A one-dimensional cluster A₂BC with contact forces

The real line holds two bosons A of mass 2, one particle B of mass 1 and a fixed centre C. H = Σpᵢ²/2mᵢ + Σgᵢⱼδ(xᵢ − xⱼ) over six pairs (ħ = 1), where g(AA) = 0, g(AB) = −4, g(AC) = −1 and g(BC) = −3. Is A₂BC stable, and where is the bottom E of its spectrum?

Decimal bounds, including those on the margin of stability, are rounded outwards (lower ones down, upper ones up). Percentages come from the printed bounds.

A pair of reduced mass μ has the cusp exp(−κ|x|), with κ = −μg: κ(AA) = 0 × 1 = 0, κ(AB) = 4 × 2/3 = 8/3, κ(AC) = 1 × 2 = 2 and κ(BC) = 3 × 1 = 3. So AB is bound at −½ × 8/3 × 4 = −16/3, AC is bound at −½ × 2 × 1 = −1 and BC is bound at −½ × 3 × 3 = −9/2.

Share each particle's kinetic energy equally among its attractive pairs (two for A, three for B), which then have reduced masses μ(AB) = 12/7, μ(AC) = 4 and μ(BC) = 3. That gives E ≥ −Σμg²/2 = −629/14 ≥ −44.9286.

Barta: E is at least the least Hψ/ψ of any positive ψ. The product ψ of the six cusps cancels every δ, and decays in each gap at the rate a = Σκ of the pairs spanning it. With vᵢ = −∂ᵢ ln ψ/mᵢ, the six orderings up to reflection have
ordering | a | v | Hψ/ψ = −Σ½mv² | probability
AABC | 14/3, 28/3, 7 | −7/3, −7/3, 7/3, 0 | −49/9 − 49/9 − 49/18 = −245/18 | 0.1518
AACB | 14/3, 28/3, 25/3 | −7/3, −7/3, 0, 25/3 | −49/9 − 49/9 − 625/18 = −821/18 | 0.1275
ABAC | 14/3, 23/3, 7 | −7/3, −3, 1/3, 0 | −49/9 − 9/2 − 1/9 = −181/18 | 0.1848
ABCA | 14/3, 23/3, 14/3 | −7/3, −3, 0, 7/3 | −49/9 − 9/2 − 49/9 = −277/18 | 0.2772
ACAB | 14/3, 23/3, 25/3 | −7/3, 0, −1/3, 25/3 | −49/9 − 1/9 − 625/18 = −725/18 | 0.1552
BAAC | 25/3, 23/3, 7 | −25/3, 1/3, 1/3, 0 | −625/18 − 1/9 − 1/9 = −629/18 | 0.1035
The least value, in AACB, proves E ≥ −821/18 ≥ −45.6112. The probabilities go as 1/Πa, and averaging with their unrounded values gives E ≤ −135653/5682 ≤ −23.8741.

The v need not be a gradient. Squaring ∂ᵢ + mᵢvᵢ proves E ≥ −max Σ½mv² whenever the separation speeds of two neighbours, before and after their exchange, add up to at least −2g: 0 for AA, 8 for AB, 2 for AC and 6 for BC. The centre C keeps v = 0. The optimum rounds to this, with v reversed and negated in mirror images.
ordering | v | Σ½mv²
AABC | −3.68, −3.68, 0.06, 0 | 27.0866
AACB | −2.1, −2.1, 0, 6.06 | 27.1818
ABAC | −4.47, −3.69, 0.57, 0 | 27.11385
ABCA | −4.01, −3, 0, 2.57 | 27.185
ACAB | −1.85, 0, −0.1, 6.89 | 27.16855
BAAC | −7.37, −0.15, −0.15, 0 | 27.20345
In ACAB, for instance, AC has 1.85 + 0.15 = 2 with CAAB, CA has −0.1 + 2.1 = 2 with AACB and AB has 6.99 + 1.01 = 8 with ACBA. Hence E ≥ −27.20345.

For an upper bound, let the rate in a gap depend freely on the two groups that it separates: a = 5.7 for A–ABC, 7.2 for B–A₂C, 9.4 for C–A₂B, 10.5 for A₂–BC and 8.7 for AB–AC.
ordering | probability, rounded to sum to 1 | v | Σ½mv² | contacts Σga
AABC | 0.1245 | −2.85, −2.4, 1.1, 0 | 14.49 | −42 − 28.2 = −70.2
AACB | 0.1625 | −2.85, −2.4, 0, 7.2 | 39.80 | −10.5 − 21.6 = −32.1
ABAC | 0.1502 | −2.85, −3, −0.35, 0 | 12.75 | −22.8 − 34.8 − 9.4 = −67
ABCA | 0.2478 | −2.85, −3, 0, 2.85 | 20.75 | −22.8 − 26.1 − 5.7 = −54.6
ACAB | 0.1961 | −2.85, 0, 0.75, 7.2 | 34.61 | −5.7 − 8.7 − 28.8 = −43.2
BAAC | 0.1189 | −7.2, −0.75, −0.35, 0 | 26.61 | −28.8 − 9.4 = −38.2
The unrounded entries give E ≤ −25.2853, and sums of 3, 8 and 24 such functions, with identical particles told apart and then symmetrized, give −25.5611, −25.8070 and −25.9099 (0.68 s).

Against E ≤ −25.9099, relative gaps are 73% for shared kinetic energy, 76% for Barta and 4.9% for the unrounded v, whose bound is −27.1668 (8 ms). Uncertified, the optimum's multipliers (and the trial state) give probability 0.224 (0.246) to ABCA, 0.261 (0.220) to ACAB and 0.208 (0.182) to AACB, the trial state's three likeliest orderings, while ⟨δ⟩ is 2.43 (2.67) for AA, 3.96 (3.70) for AB, 3.86 (4.16) for AC and 4.99 (4.61) for BC.

The same bound on the fragments gives thresholds of at least −15.1272 for A + ABC, at least −12.2230 for C + A₂B, −19/3 for AB + AC, −9/2 for A₂ + BC and −2 for B + A₂C. So A₂BC is stable, by at least 10.7827, or about 42% of |E|.